Is the CCSD density matrix that of any state? Disulfur difluoride (FSSF) with S1–S2 at 2.3 Å, (6e, 6o)

The model geometry is C2, with these bond lengths in Å: S1–F1, S2–F2 1.65; S1–S2 1.92. Angle: F1–S1–S2 108°. Dihedral: F1–S1–S2–F2 −89°. From there S1–S2 is set to 2.3 Å, the pieces moving rigidly. H is the Coulomb Hamiltonian of 6 electrons in the 6 natural orbitals of a ¹A CASSCF/def2-SVP solution, with 22 inner orbitals (11 a, 11 b) kept full. This finite model is defined by its integrals in double precision, and its lower bounds say nothing about the continuum.

Orbitals (C2 labels; main atomic weights):
1 (a): σ(S–F); F 2p 71%, S 3p 27%
2 (b): σ(S–F); F 2p 70%, S 3p 27%
3 (a): σ(S1–S2); S 3p 97%
4 (b): σ*(S1–S2); S 3p 84%, S 3s 8%
5 (a): σ*(S–F); S 3p 55%, F 2p 22%, non-valence 13%
6 (b): σ*(S–F); S 3p 60%, F 2p 20%, non-valence 14%

The determinant Φ with occupations |222000⟩ lies at −993.4051 hartree. E is H's lowest singlet eigenvalue, in millihartree (mEh) from there, and −E will be called the correlation energy. Which positivity conditions do the CCSD moments break, and does that take the CCSD energy below E?

Energy bounds are rounded outwards (lower ones down, upper ones up), and the Hartree–Fock, MP2, CCSD and CCSD(T) energies towards E. The bounds' gaps, and the percentages that follow, come from the printed numbers.

⟨H⟩ is linear in the one- and two-electron density matrices (the moments), so its minimum under conditions that every state obeys is a lower bound, here certified in interval arithmetic. The minimizing moments are called the optimum. With annihilators a, occupations n = a†a and their total N, ⟨B†B⟩ ≥ 0 for any linear combination B of monomials aa (D), a†a† (Q) or a†a (G). For aaa (T1) or a†aa (T2), the three-electron terms cancel in ⟨B†B + BB†⟩ ≥ 0. The moments are spin-invariant, and obey the sum rules ⟨X(N − 6)⟩ = ⟨XS_z⟩ = 0 for X = 1 or a†a.

Full CI (92 ¹A functions) gives a state Ψ with the leading weights |222000⟩ 0.929, |220200⟩ 0.033, |112011⟩ 0.015, |022020⟩ 0.0042, |202020⟩ 0.0040, |202002⟩ 0.0034. Ψ proves E ≤ −81.229 and is numerically exact, so a lower bound's gap to that is its own slack. MP2, CCSD (iterated from the CISD amplitudes) and CCSD(T) are floating-point values for the same H, on the restricted Hartree–Fock solution that Φ relaxes to. Its HOMO–LUMO gap is 0.57 hartree. In mEh from Φ, it lies at −0.224, MP2 at −51.528, CCSD at −81.151 and CCSD(T) at −81.218.

The CCSD moments are symmetrized matrix elements between its left (Λ) and right states. They obey the sum rules and give its energy, but since the two states differ, squares need not be positive. Like the optima, they are uncertified. In this selection, n with no arrow counts both spins, and S is an orbital's spin.
rounded mean of | Ψ | CCSD | DQG+T1+T2 | DQG
n₁ | 1.965 | 1.965 | 1.965 | 1.964
n₂ | 1.964 | 1.964 | 1.964 | 1.963
n₃ | 1.927 | 1.927 | 1.927 | 1.925
n₄ | 0.075 | 0.075 | 0.075 | 0.076
n₅ | 0.035 | 0.035 | 0.035 | 0.036
n₆ | 0.033 | 0.033 | 0.033 | 0.035
a†₄↑a†₄↓a₃↓a₃↑ | −0.181 | −0.181 | −0.181 | −0.183
a†₅↑a†₅↓a₁↓a₁↑ | −0.066 | −0.066 | −0.066 | −0.066
a†₅↑a†₅↓a₂↓a₂↑ | −0.065 | −0.065 | −0.065 | −0.065
S₁·S₂ | −0.013 | −0.013 | −0.013 | −0.013
S₅·S₆ | −0.011 | −0.012 | −0.011 | −0.012

An eigenvalue is the least value of a condition's mean square over B with coefficients of norm 1. For the CCSD moments:
condition | eigenvalue | its operator B
D | −0.00007 | 0.57 a₆↓a₄↑ − 0.57 a₆↑a₄↓ − 0.44 a₆↓a₆↑ − 0.31 a₄↓a₄↑ − 0.26 a₅↓a₅↑ + …
Q | −0.00004 | 0.72 a†₃↑a†₃↓ − 0.50 a†₁↑a†₁↓ − 0.46 a†₂↑a†₂↓ + 0.13 a†₄↑a†₄↓ + …
G | −0.00015 | 0.41 a†₃↑a₄↑ + 0.41 a†₃↓a₄↓ − 0.37 a†₂↑a₅↑ − 0.37 a†₂↓a₅↓ − 0.37 a†₁↑a₆↑ + …
T1 | above −10⁻⁵ | –
T2 | −0.00027 | 0.44 n₄↓a₄↑ + 0.24 n₅↓a₆↑ + 0.24 n₆↓a₄↑ + 0.23 n₆↑a₄↑ − 0.22 n₃↑a₄↑ + …

CCSD violates D, for example on orbitals 1, 2 [σ(S–F)] and 5, 6 [σ*(S–F)]. Take B₁ = a₂↓a₁↑, B₂ = a₂↑a₁↓ and B₃ = a₆↓a₅↑.
rounded mean of | Ψ | CCSD
B₁†B₁ = n₁↑n₂↓ | 0.973316 | 0.973221
B₂†B₂ = n₁↓n₂↑ | 0.973316 | 0.973221
B₃†B₃ = n₅↑n₆↓ | 0.007909 | 0.007729
B₁†B₂ = a†₁↑a†₂↓a₂↑a₁↓ | −0.008570 | −0.008710
B₁†B₃ = a†₁↑a†₂↓a₆↓a₅↑ | −0.062319 | −0.062317
B₂†B₃ = a†₁↓a†₂↑a₆↓a₅↑ | 0.060988 | 0.060969
For B = B₁ − B₂ + 16B₃, the last column gives ⟨B†B⟩ = 0.973221 + 0.973221 + 256×0.007729 + 2×0.008710 − 32×0.062317 − 32×0.060969 = −0.002666, against 0.042652 in Ψ.

CCSD violates Q, for example on orbitals 2 [σ(S–F)], 3 [σ(S1–S2)], 4 [σ*(S1–S2)] and 5 [σ*(S–F)]. Take B₁ = a†₄↑a†₅↓, B₂ = a†₄↓a†₅↑ and B₃ = a†₂↑a†₃↓.
rounded mean of | Ψ | CCSD
B₁†B₁ = (1−n₄↑)(1−n₅↓) = 1 − n₄↑ − n₅↓ + n₄↑n₅↓ | 0.946443 | 0.945964
B₂†B₂ = (1−n₄↓)(1−n₅↑) = 1 − n₄↓ − n₅↑ + n₄↓n₅↑ | 0.946443 | 0.945964
B₃†B₃ = (1−n₂↑)(1−n₃↓) = 1 − n₂↑ − n₃↓ + n₂↑n₃↓ | 0.000887 | 0.000257
B₁†B₂ = a₅↓a₄↑a†₄↓a†₅↑ = a†₄↓a†₅↑a₅↓a₄↑ | −0.001193 | −0.001224
B₁†B₃ = a₅↓a₄↑a†₂↑a†₃↓ = a†₂↑a†₃↓a₅↓a₄↑ | −0.008876 | −0.009003
B₂†B₃ = a₅↑a₄↓a†₂↑a†₃↓ = a†₂↑a†₃↓a₅↑a₄↓ | 0.013077 | 0.012946
For B = 2B₁ − 3B₂ + 199B₃, the last column gives ⟨B†B⟩ = 4×0.945964 + 9×0.945964 + 39601×0.000257 + 12×0.001224 − 796×0.009003 − 1194×0.012946 = −0.134235, against 24.764928 in Ψ.

The lower bounds L are:
conditions | L | gap over −E | seconds
DQ | −172.145 | 112% | 0.07
DQG | −82.597 | 1.7% | 0.1
DQG+T1 | −81.434 | 0.25% | 0.2
DQG+T1+T2 | −81.238 | 0.011% | 0.9
Each comes with an identity ⟨H⟩ − L = a sum of squares, which holds for any moments that obey the sum rules. Split by condition, the certificates found give, in mEh:
certificate | moments | D | Q | G | T1 | T2 | rounding | ⟨H⟩ − L
DQ | Ψ | 38.209 | 52.706 | – | – | – | 0.001 | 90.916
DQ | CCSD | 38.385 | 52.609 | – | – | – | 0.000 | 90.994
DQG | Ψ | 0.116 | 0.222 | 1.029 | – | – | 0.001 | 1.368
DQG | CCSD | 0.099 | 0.220 | 1.127 | – | – | 0.000 | 1.446
DQG+T1 | Ψ | 0.010 | 0.000 | 0.166 | 0.028 | – | 0.001 | 0.205
DQG+T1 | CCSD | 0.001 | 0.000 | 0.240 | 0.042 | – | 0.000 | 0.283
DQG+T1+T2 | Ψ | 0.000 | 0.000 | 0.002 | 0.000 | 0.006 | 0.001 | 0.009
DQG+T1+T2 | CCSD | 0.001 | 0.000 | 0.001 | 0.002 | 0.082 | 0.001 | 0.087

CCSD is at least 0.078 mEh above E (about 0.096% of −E), although no state has its moments. CCSD(T) is at least 0.011 mEh above E (about 0.014% of −E). MP2 is at least 29.701 mEh above E (about 37% of −E).